Weighted Anderson clusters for a spin-(3/2, ½, 1) Heisenberg strip with three sites and one hexagon per cell

Each cell n ∈ ℤ has spins aₙ, bₙ and cₙ of lengths 3/2, ½ and 1 (ħ = 1), and

H = Σₙ [aₙ·bₙ + aₙ·cₙ + cₙ·aₙ₊₂ + bₙ·bₙ₊₁].

Bound the ground-state energy per cell, e, by sharing each coupling among its copies in a finite cluster, equally and then optimally.

Gaps and percentage ranges come from the printed, rounded bounds, and the ranges are rounded outwards (lower ends down, upper ends up).

If the translates of K add up to H, then e is at least K's lowest level. All bounds are verified and rounded outwards. On the consecutive sites c₁, a₂, b₂, c₂, a₃, b₃ (written c₁…b₃), equal shares give

K = (1/2) (a₂·b₂ + a₃·b₃) + a₂·c₂ + c₁·a₃ + b₂·b₃.

The lowest sectors of K begin at −6.4035 for total spin 0 (10 multiplets), −5.998 for 1 (25), −4.826 for 2 (29) and −3.205 for 3 (23). So e ≥ −6.404.

On c₁…c₃, equal shares give

K = (1/2) (a₂·b₂ + a₃·b₃ + a₂·c₂ + a₃·c₃) + c₁·a₃ + b₂·b₃.

The lowest sectors of K begin at −5.614 for total spin 0 (25 multiplets), −5.8473 for 1 (64), −5.227 for 2 (77) and −4.168 for 3 (65). So e ≥ −5.848.

The lowest multiplet has ⟨a₂·b₂⟩ = −0.93 and ⟨a₃·b₃⟩ = −0.72; ⟨a₂·c₂⟩ = −2.47 and ⟨a₃·c₃⟩ = −1.95. To first order, moving part of a positive coupling to a copy with a higher mean raises the level. Optimizing and rounding gives

K = 0.25 a₂·b₂ + 0.75 a₃·b₃ + a₃·c₃ + c₁·a₃ + b₂·b₃.

The lowest sectors of K begin at −5.520 for total spin 0, −5.649 for 1, −5.649 for 2 and −5.649 for 3. So e ≥ −5.649. These shares leave c₂ out altogether.

Matrix-product states of bond dimension χ give e ≤ −4.476 (χ = 2), −4.851 (χ = 4), −4.986 (χ = 8), −5.037 (χ = 16), −5.060 (χ = 32) and −5.065 (χ = 48). For 7 of the 9 clusters tried, picked by their results, the table has the lower bound with equal shares, that level's total spin, and the bound with optimized shares. A gap is the distance to −5.065 as a fraction of |e| ≈ 5.065.

cluster | spins | states | equal shares | total spin | gap | optimized | gap | time
c₁…b₃ | 6 | 576 | −6.404 | 0 | 26% | −6.404 | 26% | 0.01 s
b₁…b₃ | 7 | 1152 | −6.364 | ½ | 26% | −6.337 | 25% | 0.04 s
c₁…c₃ | 7 | 1728 | −5.848 | 1 | 15% | −5.649 | 12% | 0.08 s
a₁…a₃ | 7 | 2304 | −5.710 | 3/2 | 13% | −5.409 | 6.8% | 0.2 s
a₁…b₃ | 8 | 4608 | −5.648 | 1 | 12% | −5.361 | 5.8% | 0.3 s
c₁…b₄ | 9 | 13824 | −5.467 | 2 | 7.9% | −5.332 | 5.3% | 0.8 s
b₁…a₄ | 9 | 13824 | −5.428 | 3 | 7.2% | −5.340 | 5.4% | 0.6 s

So −5.332 ≤ e ≤ −5.065. The lower bound comes from the row c₁…b₄, whose shares are listed below. Optimized, a₁…a₃ already beats the −5.428 of nine spins with equal shares. The cluster b₁…b₃, which cuts a₁·b₁, a₁·c₁, c₀·a₂, b₀·b₁ on the left and a₃·c₃, c₂·a₄, b₃·b₄ on the right, leaves an optimized gap of 1.272, which is 3.7 times the 0.344 of a₁…a₃, which cuts c₋₁·a₁, c₀·a₂, b₀·b₁ on the left and a₃·b₃, a₃·c₃, c₂·a₄, b₂·b₃ on the right. On a₁…a₃ optimizing gains 0.301. With the rest kept equal, reweighting aₙ·bₙ alone recovers under 0.1% of the unrounded gain; aₙ·cₙ alone, 97% (separate gains need not add up).

On c₁…b₄, the rounded shares below, listed from left to right, prove e ≥ −5.332. At the optimum, some state of the lowest level gives all copies of a term one mean. The means are uncertified.

term | copies' means at equal shares | new shares | common mean at the optimum | trial state
aₙ·bₙ | −1.06, −0.69, −1.06 | 0.27, 0.46, 0.27 | −1.058 | −1.022
aₙ·cₙ | −1.97, −2.20 | 0.9, 0.1 | −1.987 | −1.885
cₙ·aₙ₊₂ | −2.20, −1.97 | 0.1, 0.9 | −1.988 | −1.884
bₙ·bₙ₊₁ | −0.36, −0.36 | 0.5, 0.5 | −0.299 | −0.275

The classical energy is −4, so fluctuations deepen it by 26.6 to 33.3%. Linear spin-wave theory gives −5.0095, above [−5.332, −5.065].

With coupling J on bₙ·bₙ₊₁, the cluster c₁…c₃ has these rounded best shares. The upper bounds use χ ≤ 16.

J | equal-share bound | shares of aₙ·bₙ | aₙ·cₙ | e ≥ | e ≤
0.25 | −5.634 | 0, 1 | 0, 1 | −5.346 | −4.873
0.5 | −5.675 | 0.25, 0.75 | 0, 1 | −5.425 | −4.916
1.5 | −6.108 | 0.25, 0.75 | 0, 1 | −5.935 | −5.186
2 | −6.415 | 0.25, 0.75 | 0, 1 | −6.252 | −5.352